Six strictly correlated electrons in a dome-shaped dot

In the continuous plane, six electrons have a density ρ ∝ (1 − r²/4) for r < 2. Pairs at distance d repel with w = 1/d. V is the least mean repulsion of any plan, a joint distribution of the 6 positions with density ρ.

Bounds on V are rounded outwards (lower ones down, upper ones up), and percentages come from the printed numbers unless stated otherwise.

A first bound uses only ∫r²ρ = 6·(4/3) = 8. As Σ_{i<j} d² = 6Σ|r_i|² − |Σr_i|², the mean d² of the 15 pairs is at most (2/5)·8 = 3.2, and since w is falling and convex in d², V is at least 15 times w at that d²: V ≥ 8.38.

Upper bounds. The mean number N(r) within r is 1, 2, … at r = 0.590, 0.857, 1.08, 1.30, 1.54. Cut ρ into 2400 thin annuli of equal weight, deal them into 400 equally likely configurations, optimize each one's angles and rotate it at random. Placing electrons at N(r) = t, 1 + t, 2 + t, … for 0 < t < 1 gives V ≤ 9.9099, the zigzag t, 2 − t, 2 + t, 4 − t, 4 + t, … gives 9.8544, and annealing the deal gives 9.8182 (4 s).

Lower bounds. Suppose w ≥ g = u(r) + u(r′) + Σ_{l≤L} K_l(r, r′) cos lθ at all radii and mutual angles θ, where each kernel K_l is positive semidefinite. Summed over all pairs and self-pairs, its term is a sum of squared multipole moments, which average at least those of ρ (zero for l > 0). So V ≥ 5∫ρu + ½∬ρρK₀ − ½Σ∫ρK_l(r, r). A semidefinite program finds g in 18 radial splines, and interval arithmetic checks it everywhere, lowering it slightly where needed. Gaps to the best plan are relative to its repulsion:
L | unknowns | V ≥ | gap | time | g at r = r′ = 1.1
0 | 171 | 7.6011 | 23% | 5 s | 0.455
1 | 342 | 9.3243 | 5.0% | 5 s | 0.635 + 0.239 cos θ
2 | 513 | 9.7391 | 0.81% | 6 s | 0.729 + 0.366 cos θ + 0.091 cos 2θ
3 | 684 | 9.8098 | 0.086% | 6 s | 0.781 + 0.442 cos θ + 0.146 cos 2θ + 0.032 cos 3θ
4 | 855 | 9.8100 | 0.084% | 7 s | 0.780 + 0.440 cos θ + 0.144 cos 2θ + 0.032 cos 3θ
Terms of g under 0.0005 in size are left out.

So 9.8100 ≤ V ≤ 9.8182. What follows is uncertified. In the best plan, multipole fluctuations account for 10% of the unrounded gap (l = 0), 18% (l = 1), 9% (l = 2) and 3% (l = 3). The rest is any other l, w − g on the plan's pairs, and discretization.

The bound's derivative approximates the Kantorovich potential v = δV/δρ; a trap −v would balance the repulsion. The last three columns are averages over the best plan, for an electron at r and for the count within r:
r | N(r) | ρ | v − v(1.8) | r² × outward force | distance to nearest neighbour | count's variance
0.26 | 0.20 | 0.94 | 2.24 | 0.04 | 1.1 | 0.16
0.45 | 0.59 | 0.91 | 2.10 | 0.23 | 1.1 | 0.24
0.63 | 1.13 | 0.86 | 1.87 | 0.59 | 1.1 | 0.11
0.78 | 1.69 | 0.81 | 1.64 | 0.99 | 1.1 | 0.68
0.9 | 2.18 | 0.76 | 1.43 | 1.41 | 1.1 | 0.90
1 | 2.62 | 0.72 | 1.26 | 1.80 | 1.2 | 0.52
1.1 | 3.08 | 0.67 | 1.08 | 2.16 | 1.1 | 0.21
1.3 | 4.00 | 0.55 | 0.733 | 2.85 | 1.2 | 0.92
1.4 | 4.44 | 0.49 | 0.568 | 3.14 | 1.2 | 0.59
1.5 | 4.85 | 0.42 | 0.412 | 3.39 | 1.2 | 0.49
1.7 | 5.54 | 0.26 | 0.129 | 3.78 | 1.4 | 0.25
1.8 | 5.78 | 0.18 | 0 | 3.96 | 1.5 | 0.17

How closely the rounded series for g follow w at r = r′ = 1.1:
θ | w | L = 1 | L = 2 | L = 4
15° | 3.482 | 0.866 | 1.161 | 1.352
30° | 1.756 | 0.842 | 1.091 | 1.233
45° | 1.188 | 0.804 | 0.988 | 1.068
60° | 0.909 | 0.755 | 0.867 | 0.896
75° | 0.747 | 0.697 | 0.745 | 0.747
90° | 0.643 | 0.635 | 0.638 | 0.636
105° | 0.573 | 0.573 | 0.555 | 0.564
120° | 0.525 | 0.516 | 0.501 | 0.520
150° | 0.471 | 0.428 | 0.458 | 0.471
180° | 0.455 | 0.396 | 0.454 | 0.452

Each program's dual is a relaxed pair distribution. In any plan 6 + 2⟨Σ_{i<j} cos lθ⟩ is a mean square, but these distributions need to keep it nonnegative only for l ≤ L:
l | L = 1 | L = 2 | L = 4 | plan
1 | 0.2 | 0.3 | 0.4 | 0.4
2 | −19 | 0.6 | 0.9 | 0.6
3 | 19 | −14 | 0.5 | 0.4
4 | 21 | 25 | 2.4 | 1.6
5 | −9 | 5 | 14 | 13
6 | 0.2 | 12 | 11 | 14

Some of the plan's configurations, as radii and angles from the outermost, with their repulsion before rounding:
1.4 at 0°, 1.2 at 75°, 1.2 at 287°, 1.0 at 145°, 1.0 at 216°, 0.18 at 10°: repulsion 10.2
1.7 at 0°, 1.3 at 77°, 1.1 at 288°, 0.97 at 217°, 0.94 at 146°, 0.32 at 11°: repulsion 9.97
1.6 at 0°, 1.5 at 89°, 1.2 at 224°, 0.87 at 293°, 0.85 at 156°, 0.41 at 41°: repulsion 9.82
1.9 at 0°, 1.4 at 125°, 1.4 at 236°, 0.74 at 55°, 0.72 at 307°, 0.49 at 180°: repulsion 9.59
1.7 at 0°, 1.5 at 126°, 1.4 at 241°, 0.73 at 59°, 0.65 at 308°, 0.56 at 179°: repulsion 9.61